Two unequal rooms joined by two doors

The hard box 0 < x < 10, 0 < y < 10 has a thin hard wall at x = 6, open for 1 < y < 5 and 7 < y < 8. Bound the lowest levels of the continuum −∇².

Bounds, including those on the lowest level's shift, are rounded outwards (lower ones down, upper ones up). Gaps, percentages and the shift come from the printed numbers.

Without the wall, the first levels are π²/50 = 0.1974 and π²/20 = 0.4935. With the doors shut, the first is 17π²/450 = 0.372852. At energy E, the mode sin qy with q = mπ/10 has κ = √(q² − E), and with unit value at the wall and zero at both ends, its slope drops there by D = κ(coth 6κ + coth 4κ).

Weinstein's method lowers the levels by relaxing ψ = 0 on the wall to the single condition ∫gψ dy = 0. Take g = 1 on (0, 0.75), 7 on (0.75, 1), 12 on (5, 5.25), 3 on (5.25, 6.75), 4 on (6.75, 7), 4 on (8, 8.25) and 1 on (8.25, 10), so that G = ∫g sin qy dy = [1 + 6 cos(3q/4) − 7 cos(q) + 12 cos(5q) − 9 cos(21q/4) + cos(27q/4) − 4 cos(7q) + 4 cos(8q) − 3 cos(33q/4) − cos(10q)]/q. At E = 0.313:

m | κ | D | G | G²/D ≤
1 | 0.46293i | −1.3486 | 9.6558 | −69.13
2 | 0.2860 | 0.6557 | −4.411 | 29.68
3 | 0.7585 | 1.521 | −1.549 | 1.58
4 | 1.1252 | 2.2507 | 4.7585 | 10.07
5 | 1.468 | 2.936 | 5.466 | 10.18
6 | 1.800 | 3.600 | −1.804 | 0.91
7 | 2.127 | 4.254 | 1.387 | 0.46
8 | 2.450 | 4.900 | 3.639 | 2.71
9 | 2.7715 | 5.543 | 2.636 | 1.26
10 | 3.0914 | 6.183 | 0.730 | 0.09

The later terms add at most 10.65, for a total of at most −1.54. A negative total means that the constraint removes the one level below E, so λ₁ ≥ 0.313. From above, let ψ solve −∇²ψ = Eψ in each room. Across the doors it is piecewise linear, with 0 at the ends and 3 at 1.5, 6 at 3, 4 at 4.5 and 1 at 7.5. Its transform is F = [−6 sin(q) + 4 sin(3q/2) + 10/3 sin(3q) + 20/3 sin(9q/2) − 8 sin(5q) − 2 sin(7q) + 4 sin(15q/2) − 2 sin(8q)]/q². At E = 0.321:

m | κ | D | F | F²D ≤
1 | 0.47149i | −1.6123 | 12.9488 | −270.3
2 | 0.2716 | 0.6347 | 12.016 | 91.7
3 | 0.7532 | 1.510 | 2.809 | 12.0
4 | 1.122 | 2.244 | −4.927 | 54.5
5 | 1.465 | 2.930 | −4.304 | 54.3
6 | 1.798 | 3.596 | 0.172 | 0.2
7 | 2.125 | 4.250 | −0.211 | 0.2
8 | 2.4486 | 4.897 | −1.432 | 10.1
9 | 2.770 | 5.540 | −0.912 | 4.7
10 | 3.090 | 6.180 | −0.135 | 0.2

The later terms add at most 42.3, for a total of at most −0.1. This has the sign of ∫|∇ψ|² − Eψ², so λ₁ ≤ 0.321. With several functions of each kind the sums become matrices, whose negative eigenvalues count the levels. The first row below starts afresh, with a constant g on each piece of wall and a single hat function in each door, and later rows subdivide these, most finely near the wall's tips.

functions g, ψ | λ₁ | λ₂ | λ₃ | λ₄ | λ₁'s gap/shift | time
3, 2 | 0.305 to 0.333 | 0.513 to 0.557 | 0.658 to 0.677 | 0.859 to 0.898 | 50% | 0.1 s
13, 8 | 0.3148 to 0.3194 | 0.5302 to 0.5362 | 0.6678 to 0.6710 | 0.8801 to 0.8859 | 8.2% | 0.2 s
23, 18 | 0.3162 to 0.3173 | 0.5319 to 0.5334 | 0.6688 to 0.6696 | 0.8817 to 0.8832 | 2.0% | 0.3 s
47, 38 | 0.31662 to 0.31674 | 0.5324 to 0.5327 | 0.6691 to 0.6693 | 0.8822 to 0.8825 | 0.21% | 0.7 s

The shift of λ₁ from the shut room is 0.05611 to 0.05624, and the table divides by the first. That is 32% of what removing the wall would give, with 50% of it open.